Shooting with a truncated series for a Coulomb-plus-linear potential on the half-line

(a) A particle on the half-line x > 0, with ψ(0) = 0, has H = −d²/dx² + V with V = x/20 − 16/x (ħ²/2m = 1). E₀ is its lowest energy. Enclose E₀ with a few terms of a Taylor series.
(b) As in (a), with V = x − 16/x.
(c) As in (a), with V = 2x − 16/x.

Bounds are rounded outwards (lower ones down, upper ones up). Gaps and percentages come from the rounded numbers as printed.

(a) Writing ψ = xf(x) makes f a radial function in 3 dimensions, with ∇²f = f″ + 2f′/x and weight x².

Solve (H − E)Pφ = 0 by a series P = Σcₙxⁿ with c₀ = 1, and cut it off, leaving (H − E)Pφ = Rφ. If P > 0 and R ≥ 0, Barta's inequality gives E₀ ≥ E. If R ≤ 0 up to a first zero of P, then Pφ cut off there is a trial state, and E₀ ≤ E.

With E = −64 and φ = e^(−8x), n(n + 1)cₙ = (16n − 16)cₙ₋₁ + (1/20)cₙ₋₃. So c₁ = 0/2 = 0 and c₂ = 0/6 = 0. Stopping there,
  P = 1 > 0
  R = x/20 ≥ 0
so E₀ ≥ −64.

With E = −639/10 and φ = e^(−8x), n(n + 1)cₙ = (16n − 16)cₙ₋₁ − (1/10)cₙ₋₂ + (1/20)cₙ₋₃. So c₁ = 0/2 = 0 and c₂ = (−1/10)/6 = −1/60. Stopping there,
  P(10) = 1 − 5/3 < 0
  −R = x³/1200 − x²/600 + 29x/60 = (1/1200)x(x − 1)² + 193x/400 ≥ 0 up to x = 10
so E₀ ≤ −639/10 = −63.9.

So −64.000 ≤ E₀ ≤ −63.900, a gap of 0.16% of the kinetic energy (64.0). Numerically (uncertified) E₀ ≈ −63.9906. On the same scale the lower bound misses it by 0.015%, and the upper by 0.14%.

(b) With E = −639/10 and φ = e^(−8x), n(n + 1)cₙ = (16n − 16)cₙ₋₁ − (1/10)cₙ₋₂ + cₙ₋₃. So c₁ = 0/2 = 0, c₂ = (−1/10)/6 = −1/60 and c₃ = (−8/15 + 1)/12 = 7/180. Stopping there,
  P = 7x³/180 − x²/60 + 1 = (x − 3)²(7x/180 + 1/9) + 19x²/180 + 19x/60 > 0
  R = 7x⁴/180 − 37x³/1800 + 1121x²/600 = (7/180)x²(x − 37/140)² + 940271x²/504000 ≥ 0
so E₀ ≥ −639/10 = −63.9.

With E = −319/5 and φ = e^(−8x), n(n + 1)cₙ = (16n − 16)cₙ₋₁ − (1/5)cₙ₋₂ + cₙ₋₃. So c₁ = 0/2 = 0 and c₂ = (−1/5)/6 = −1/30. Stopping there,
  P(7) = 1 − 49/30 < 0
  −R = x³/30 − x²/150 + x/15 = (1/30)x(x − 1/10)² + 199x/3000 ≥ 0 up to x = 7
so E₀ ≤ −319/5 = −63.8.

So −63.900 ≤ E₀ ≤ −63.800, a gap of 0.16% of the kinetic energy (64.2). Numerically (uncertified) E₀ ≈ −63.8127. On the same scale the lower bound misses it by 0.14%, and the upper by 0.020%.

(c) With E = −191/3 and φ = e^(−8x), n(n + 1)cₙ = (16n − 16)cₙ₋₁ − (1/3)cₙ₋₂ + 2cₙ₋₃. So c₁ = 0/2 = 0, c₂ = (−1/3)/6 = −1/18 and c₃ = (−16/9 + 2)/12 = 1/54. Stopping there,
  P = x³/54 − x²/18 + 1 = (x − 4)²(x/54 + 1/16) + 13x²/432 + 11x/54 > 0
  R = x⁴/27 − 19x³/162 + 49x²/54 = (1/27)x²(x − 19/12)² + 3167x²/3888 ≥ 0
so E₀ ≥ −191/3 > −63.667.

With E = −318/5 and φ = e^(−8x), n(n + 1)cₙ = (16n − 16)cₙ₋₁ − (2/5)cₙ₋₂ + 2cₙ₋₃. So c₁ = 0/2 = 0 and c₂ = (−2/5)/6 = −1/15. Stopping there,
  P(5) = 1 − 5/3 < 0
  −R = 2x³/15 − 2x²/75 + 2x/15 = (2/15)x(x − 1/10)² + 33x/250 ≥ 0 up to x = 5
so E₀ ≤ −318/5 = −63.6.

So −63.667 ≤ E₀ ≤ −63.600, a gap of 0.10% of the kinetic energy (64.4). Numerically (uncertified) E₀ ≈ −63.6257. On the same scale the lower bound misses it by 0.064%, and the upper by 0.040%.